Free energy of the spin-½ anisotropic XY antiferromagnet in a field on the square–octagon lattice at T = 5

The infinite square–octagon lattice has sites A, B, C and D in each cell (x,y). The bonds are A–B, A–C, A–D(0,−1), B–C(−1,0), B–D, C–D and their translates, where a bare letter means cell 0. Each site has Pauli matrices X, Y, Z, and H is the sum of 2 XᵢXⱼ + YᵢYⱼ over bonds and −Zᵢ over sites. Bound f = −T ln tr e^(−H/T) per site.

Bounds are rounded outwards (lower ones down, upper ones up). Gaps and their scale Δ come from the printed numbers, and Δ is rounded up.

Cover the lattice with copies of a tile of N sites. The product of their Gibbs states gives Nf ≤ −T ln tr e^(−H_tile/T) + ⟨cut bonds⟩ (Gibbs–Bogoliubov). For a lower bound, put bonds related by H's symmetries in one class, and divide each coupling in the tile by the share of its class that the tiles keep. H is then the mean of that tiling's symmetric images, and as f is concave in H, Nf is at least the scaled tile's free energy.

The tile 1 = A, 2 = B, 3 = C, 4 = D has these levels.
even number of ↓: the characteristic polynomial has the factor E⁴ − 96E² + 1152, and the levels are −9.052, −3.750, 0 (×4), 3.750, 9.052
odd number of ↓: −6 − 2√2, −6 + 2√2, −2 (×2), 2 (×2), 6 − 2√2, 6 + 2√2
With them unrounded, the trace is e^(1.81) + e^(1.77) + e^(0.75) + e^(0.63) + 2e^(2/5) + … ≈ 25.623, and the cut bonds average zero, so f ≤ −4.0543. It lacks a class of bond, and so gives no lower bound.

These are the bounds from the most compact tiles found, with times that leave out that search.
N | bonds kept | f ≥ | f ≤ | time
4 | 4 of 6 | – | −4.0543 | 0.01 s
8 | 9 of 12 | −4.7651 | −4.1094 | 0.04 s

Now order the sites by y, then x, then letter. Give each a shield, a few earlier sites, and let h be its bonds to earlier sites plus its field. By strong subadditivity, f is at least the mean over sites of ⟨h⟩ − T[S(site and shield) − S(shield)]. Each term alone is at least −T ln λmax(R), where R is e^(−h/T) traced over the site.
A has the earlier neighbour D(0,−1), and R has eigenvalues 2.236, 2.258. Its shield then grows by C(−1,0), D(1,−1), D(−1,0).
B has the earlier neighbours A, C(−1,0), and R has eigenvalues 2.040, 2.211, 2.729, 2.900. Its shield then grows by D(1,−1), D(−1,0).
C has the earlier neighbour A, and R has eigenvalues 2.236, 2.258. Its shield then grows by B, D(1,−1), D(2,−1).
D has the earlier neighbours C, B, and R has eigenvalues 2.040, 2.211, 2.729, 2.900. Its shield then grows by D(−1,0), D(−2,0).
So −(5/4) ln(2.258 × 2.900 × 2.258 × 2.900) gives f ≥ −4.70. The Markov entropy decomposition instead minimizes that mean over density matrices that agree wherever their images under H's symmetries overlap, with shields grown to k sites. Its gap to the best tiling's f ≤ −4.1094 is given relative to Δ = 0.828, the most that the best lower bound lets f lie below −T ln 2.
k | unknown averages | f ≥ | gap/Δ | time
1 | 25 | −4.4896 | 46% | 0.2 s
2 | 35 | −4.3390 | 28% | 0.1 s
3 | 204 | −4.2959 | 23% | 0.3 s
4 | 905 | −4.2929 | 22% | 2 s

These are some uncertified averages in the density matrices that attain those bounds, with a dash where none of them holds the sites.
average | k = 1 | k = 2 | k = 4
⟨XX⟩ on A, B | −0.507 | −0.442 | −0.410
⟨YY⟩ on A, B | −0.164 | −0.177 | −0.176
⟨XX⟩ on A, D(0,−1) | −0.501 | −0.458 | −0.374
⟨YY⟩ on A, D(0,−1) | −0.167 | −0.139 | −0.177
⟨Z⟩ on A | 0.144 | 0.150 | 0.153
⟨XX⟩ on A, C(−1,0) | 0.862 | 0.431 | 0.168
⟨XX⟩ on D(0,−1), C(−1,0) | – | −0.882 | −0.094
⟨XX⟩ on C, B | 0.867 | 0.299 | 0.269

For comparison, the high-temperature series −T ln 2 − (17/4)T⁻¹ + (131/24)T⁻³ is no bound. It is set beside the bounds on f here.
T | k = 3 ≥ | tiles ≤ | series
20 | −14.076 | −14.028 | −14.075
10 | −7.355 | −7.260 | −7.351
5 | −4.296 | −4.109 | −4.272
5/2 | −3.302 | −2.897 | −3.084
5/4 | −3.233 | −2.589 | −1.472